Lowest level of a quantum-well structure with 200 meV barriers

In this cross-section the outer rectangles reach to infinity. The inner columns are 8, 5 and 8 nm wide, and the inner rows, from the top, 5, 5 and 6 nm high.

  1    2    3    4    5
 [6]  [7]  [8]  [9]  10
 11   12  [13] [14]  15
 16  [17] [18] [19]  20
 21   22   23  [24]  25

Brackets mark the well material, with V = 0 and effective mass m = 0.2. Elsewhere V = 200 meV and m = 0.22. Bound the lowest level E of −∇·c∇ + V in the plane, where c = (38.1/m) meV·nm², and its binding energy below the continuum of the quantum wells. Then bound the probabilities of some well-occupied rectangles.

Bounds, including those on the binding energy and probabilities, are rounded outwards (lower ones down, upper ones up). Gaps, binding energies and the probabilities' ranges come from the printed bounds.

In meV and nm, c = 190.5 in the well and 173.2 outside. Motion along any one column or row costs at least that line's one-dimensional lowest level ε.

line | well widths | ε ≥
column 1, 6, 11, 16, 21 | 5 nm | 37.2
column 2, 7, 12, 17, 22 | 5 nm and 6 nm | 28.7
column 3, 8, 13, 18, 23 | 16 nm | 5.7
column 4, 9, 14, 19, 24 | unbounded | 0
column 5, 10, 15, 20, 25 | no well | 200
row 1, 2, 3, 4, 5 | no well | 200
row 6, 7, 8, 9, 10 | unbounded | 0
row 11, 12, 13, 14, 15 | 13 nm | 8.2
row 16, 17, 18, 19, 20 | 21 nm | 3.5
row 21, 22, 23, 24, 25 | 8 nm | 18.5

The outermost lines put the continuum's edge between 18.5274 and 18.5275. With ε as the potential along the other axis, and the smaller c throughout, the adiabatic bound is E ≥ 8.2 by columns and 8.9 by rows. Hard walls around a 13×16 nm rectangle give E ≤ 190.5×425π²/43264 ≤ 18.5, already a bound state.

Hersch's method gives each shared border its own number p, and adds p∫ψ² over that border to the energy on one side and −p∫ψ² on the other, which changes nothing in total. Each rectangle then separates into intervals with these Robin coefficients at their ends (c∂ψ/∂n + pψ = 0), and E is at least the lowest rectangle's level. The table gives each interval's two coefficients and its ground state, with rounded constants and coordinates measured within the rectangle, and adds up the exact levels, each rounded down.

rectangle | x ends: ground state | y ends: ground state | level ≥
1 | (open, −85): exp(0.491x) | (−159, open): exp(−0.918y) | 200 − 41.8 − 146.0 = 12.2
2 | (85, −30): sinh(0.160x + 0.34) | (−178, open): exp(−1.03y) | 200 − 4.5 − 183.0 = 12.5
3 | (30, −6): cos(0.132x − 0.92) | (−182, open): exp(−1.05y) | 200 + 3.0 − 191.3 = 11.7
4 | (6, 128): sin(0.188(8−x) + 0.25) | (−183, open): exp(−1.06y) | 200 + 6.1 − 193.4 = 12.7
5 | (−128, open): exp(−0.739x) | (−127, open): exp(−0.733y) | 200 − 94.7 − 93.2 = 12.1
6 | (open, −69): exp(0.362x) | (179, 159): sin(0.443y + 0.44) | −25.0 + 37.3 = 12.3
7 | (69, −60): sinh(0.315x + 1.3) | (85, 178): sin(0.401(5−y) + 0.41) | −18.9 + 30.6 = 11.7
8 | (60, −8): sin(0.167x + 0.49) | (−17, 182): sin(0.186(5−y) + 0.19) | 5.3 + 6.6 = 11.9
9 | (8, 182): sin(0.197(8−x) + 0.20) | (−22, 183): sin(0.153(5−y) + 0.16) | 7.4 + 4.4 = 11.8
10 | (−182, open): exp(−1.05x) | (−20, 127): sin(0.137(5−y) + 0.19) | 200 − 191.3 + 3.2 = 11.9
11 | (open, −1): exp(0.00577x) | (−176, −179): cosh(1.04y − 2.2) | 200 − 0.1 − 187.1 = 12.8
12 | (1, −150): cosh(0.866x + 0.0067) | (−93, −85): cosh(0.579(5−y) − 1.2) | 200 − 130.0 − 58.0 = 12.0
13 | (150, −7): sin(0.226x + 0.28) | (−4, 17): cos(0.103y + 0.20) | 9.7 + 2.0 = 11.7
14 | (7, 182): sin(0.195(8−x) + 0.20) | (4, 22): cos(0.155y − 0.13) | 7.2 + 4.5 = 11.7
15 | (−182, open): exp(−1.05x) | (2, 20): cos(0.148y − 0.078) | 200 − 191.3 + 3.7 = 12.4
16 | (open, −190): exp(1.10x) | (71, 176): sin(0.350(6−y) + 0.33) | 200 − 208.5 + 21.2 = 12.7
17 | (190, −50): sinh(0.257x + 0.26) | (185, 93): sin(0.359y + 0.35) | −12.7 + 24.5 = 11.8
18 | (50, −16): sin(0.102x + 0.37) | (137, 4): sin(0.226y + 0.30) | 1.9 + 9.7 = 11.6
19 | (16, 181): sin(0.215(8−x) + 0.22) | (31, −4): cos(0.125y − 0.92) | 8.8 + 2.9 = 11.7
20 | (−181, open): exp(−1.05x) | (18, −2): cos(0.109y − 0.76) | 200 − 189.2 + 2.0 = 12.8
21 | (open, −166): exp(0.959x) | (open, −71): exp(0.410y) | 200 − 159.2 − 29.2 = 11.6
22 | (166, 39): sin(0.254x + 0.26) | (open, −185): exp(1.07y) | 200 + 11.2 − 197.7 = 13.5
23 | (−39, −117): cosh(0.679x − 0.34) | (open, −137): exp(0.791y) | 200 − 79.8 − 108.4 = 11.8
24 | (117, 179): sin(0.298(8−x) + 0.31) | (open, −31): exp(0.163y) | 16.9 − 5.1 = 11.8
25 | (−179, open): exp(−1.03x) | (open, −18): exp(0.104y) | 200 − 185.1 − 1.9 = 13.0

Hence E ≥ 11.6, set by rectangles 18 and 21. Subdividing tightens this. Each row below uses the optimal p on its grid for the lower bound, and Rayleigh–Ritz with piecewise biquadratic functions for the upper one. Those end in exponential tails.

parts per inner side | per open side | numbers p | lower | upper | gap/binding | time
1 | 1 | 40 | 11.80 | 12.67 | 14% | 10 ms
2 | 2 | 180 | 11.97 | 12.21 | 3.8% | 30 ms
4 | 4 | 760 | 12.079 | 12.138 | 0.92% | 90 ms
8 | 8 | 3120 | 12.114 | 12.129 | 0.23% | 0.7 s
16 | 17 | 13284 | 12.1241 | 12.1278 | 0.058% | 5.5 s

It binds by 6.3996 to 6.4034 meV (the table divides by the first), where the adiabatic bound allows 9.7 and the certificate 7.0.

Add a potential ±v where the ground state has probability P. As a trial state it gives E(±v) ≤ E ± vP, so with E ≤ 12.1278, Hersch's lower bounds on E(+v) and E(−v) confine P.

place | v | E(+v) ≥ | E(−v) ≥ | proved range of P | best trial state
14 | 1 | 12.3805 | 11.8377 | 25.2% to 29.1% | 27.2%
19 | 1 | 12.3617 | 11.8533 | 23.3% to 27.5% | 25.4%
13 | 2 | 12.3799 | 11.8289 | 12.6% to 15.0% | 13.8%
18 | 1 | 12.2306 | 11.9921 | 10.2% to 13.6% | 11.9%
the barrier | 5 | 12.1585 | 12.0679 | 0.6% to 1.2% | 0.9%